Barta bounds for the 4fφ level of KF²⁷⁺ at R = 0.8

An electron in ℝ³ has H = −½Δ − 19/r_A − 9/r_B in atomic units, with A and B fixed 0.8 apart. With ξ = (r_A+r_B)/0.8 and η = (r_B−r_A)/0.8, 4fφ is ρ³e^(3iφ)f(ξ)g(η), in cylindrical ρ and φ, where f has no node and g has no node. We enclose its energy E without any integral.

Bounds are rounded outwards (lower ones down, upper ones up). Gaps come from the printed bounds.

The atomic ψ = ρ³e^(3iφ)exp(−(19/4)r_A) has Hψ/ψ = −361/32 − 9/r_B, which has no floor. With both cusps, ρ³e^(3iφ)exp(−(19/4)r_A − (9/4)r_B) has Hψ/ψ = −221/16 − (171/16)cos θ, where AB subtends θ at the electron, so −49/2 ≤ E ≤ −25/8.

For E = −(25/8)p², 2r_Ar_B(H−E) acts on fg as the sum of
X = −(ξ²−1)∂² − 8ξ∂ + p²(ξ²−1) − 22.4ξ and Y = −(1−η²)∂² + 8η∂ + p²(1−η²) − 8η.
X's lowest eigenvalue α and Y's lowest β grow with p and cancel at 4fφ, so α + β ≥ 0 at some p proves E ≥ −(25/8)p². By Barta's inequality they lie within the ranges of Xf/f and Yg/g for positive trial functions.

From below, take p = 2.53, t = (ξ−1)/(ξ+1) in [0,1), and f = (ξ+1)^(0.43) e^(−2.53ξ)h(t). Then Xf/f has the term (5.06×4.43 − 22.4)ξ ≥ 0.0158, and the rest is −3.8958 − 1.4749t − [t(1−t)²h″ + (4 − 11.26t − 2.86t²)h′]/h. Put h = exp(∫v dt) with v = 0.11. That makes the rest
−4.3358 − 0.2484t + 0.3388t² − 0.0121t³,
whose turning and end values are −4.3358 at t = 0, −4.3819 at 0.37 and −4.2575 at 1. Adding the ξ term's 0.0158, α ≥ −4.367.
Put g = exp(∫v dη) with v = 1.08 + 0.63η. Then Yg/g = 6.4009 − 8η − 6.4009η² − (1−η²)(1.7964 + 1.3608η + 0.3969η²) + 8η(1.08 + 0.63η)
= 4.6045 − 0.7208η + 0.0386η² + 1.3608η³ + 0.3969η⁴,
whose turning and end values are 4.4000 at η = −1, 4.8300 at −0.48, 4.4191 at 0.38 and 5.6800 at 1. So β ≥ 4.400, α + β ≥ 0.033, and E ≥ −(25/8)(2.53)² ≥ −20.01. Here and below, coefficients are shown rounded, but each step and value uses the exact ones.

From above, take p = 2.51, and f = (ξ+1)^(0.46) e^(−2.51ξ)h(t). Then Xf/f has the term (5.02×4.46 − 22.4)ξ ≤ −0.0108, and the rest is −4.1492 − 1.5916t − [t(1−t)²h″ + (4 − 11.12t − 2.92t²)h′]/h. Put h = exp(∫v dt) with v = 0.11. That makes the rest
−4.5892 − 0.3805t + 0.3454t² − 0.0121t³,
whose turning and end values are −4.5892 at t = 0, −4.6961 at 0.57 and −4.6364 at 1. Adding the ξ term's −0.0108, α ≤ −4.600.
Put g = exp(∫v dη) with v = 1.17 + 0.4η. Then Yg/g = 6.3001 − 8η − 6.3001η² − (1−η²)(1.7689 + 0.936η + 0.16η²) + 8η(1.17 + 0.4η)
= 4.5312 + 0.424η − 1.4912η² + 0.936η³ + 0.16η⁴,
whose turning and end values are 1.8400 at η = −1, 4.5649 at 0.17, 4.4556 at 0.73 and 4.5600 at 1. So β ≤ 4.565, α + β ≤ −0.035, and E ≤ −(25/8)(2.51)² ≤ −19.68.

At p = 2.53, α's floor −4.367 becomes −5.36 without the coefficient 0.11. At p = 2.53, β's floor 4.400 becomes −2.96 without the coefficient 1.08 and −0.64 without the coefficient 0.63. Without (ξ+1)^(0.43), Xf/f would fall like −2.16ξ and give no bound.

Tuning p and the polynomials in the two exponents, of the listed degrees in t and η, gives these bounds on E. It starts from a fit to the finite-difference results below. The slack is how far the floors lie under α and β at the true p.
degrees | lower | upper | gap/(−E) | slack under α, β | time
0, 0 | −36.9 | −15.8 | 106% | 1, 13 | 2 ms
0, 1 | −24.6 | −19.0 | 28% | 1, 5 | 20 ms
1, 2 | −19.96 | −19.73 | 1.2% | 0.004, 0.1 | 60 ms
1, 3 | −19.853 | −19.795 | 0.29% | 0.004, 0.005 | 50 ms
2, 4 | −19.8479 | −19.8450 | 0.015% | 0.0004, 0.001 | 50 ms
3, 6 | −19.846785 | −19.846756 | 0.00015% | 2×10⁻⁶, 1×10⁻⁵ | 70 ms

Finite differences, uncertified, give E ≈ −19.8468 and α = −β ≈ −4.518. At degree 2, the best Yg/g touches its floor at −1.00 (weight 0.07) and 0.36 (weight 0.93), the weights being the Lagrange multipliers of the search for the highest floor. As a distribution these have ⟨η⟩ = 0.26 and ⟨η²⟩ = 0.19, against the true 0.26 and 0.17.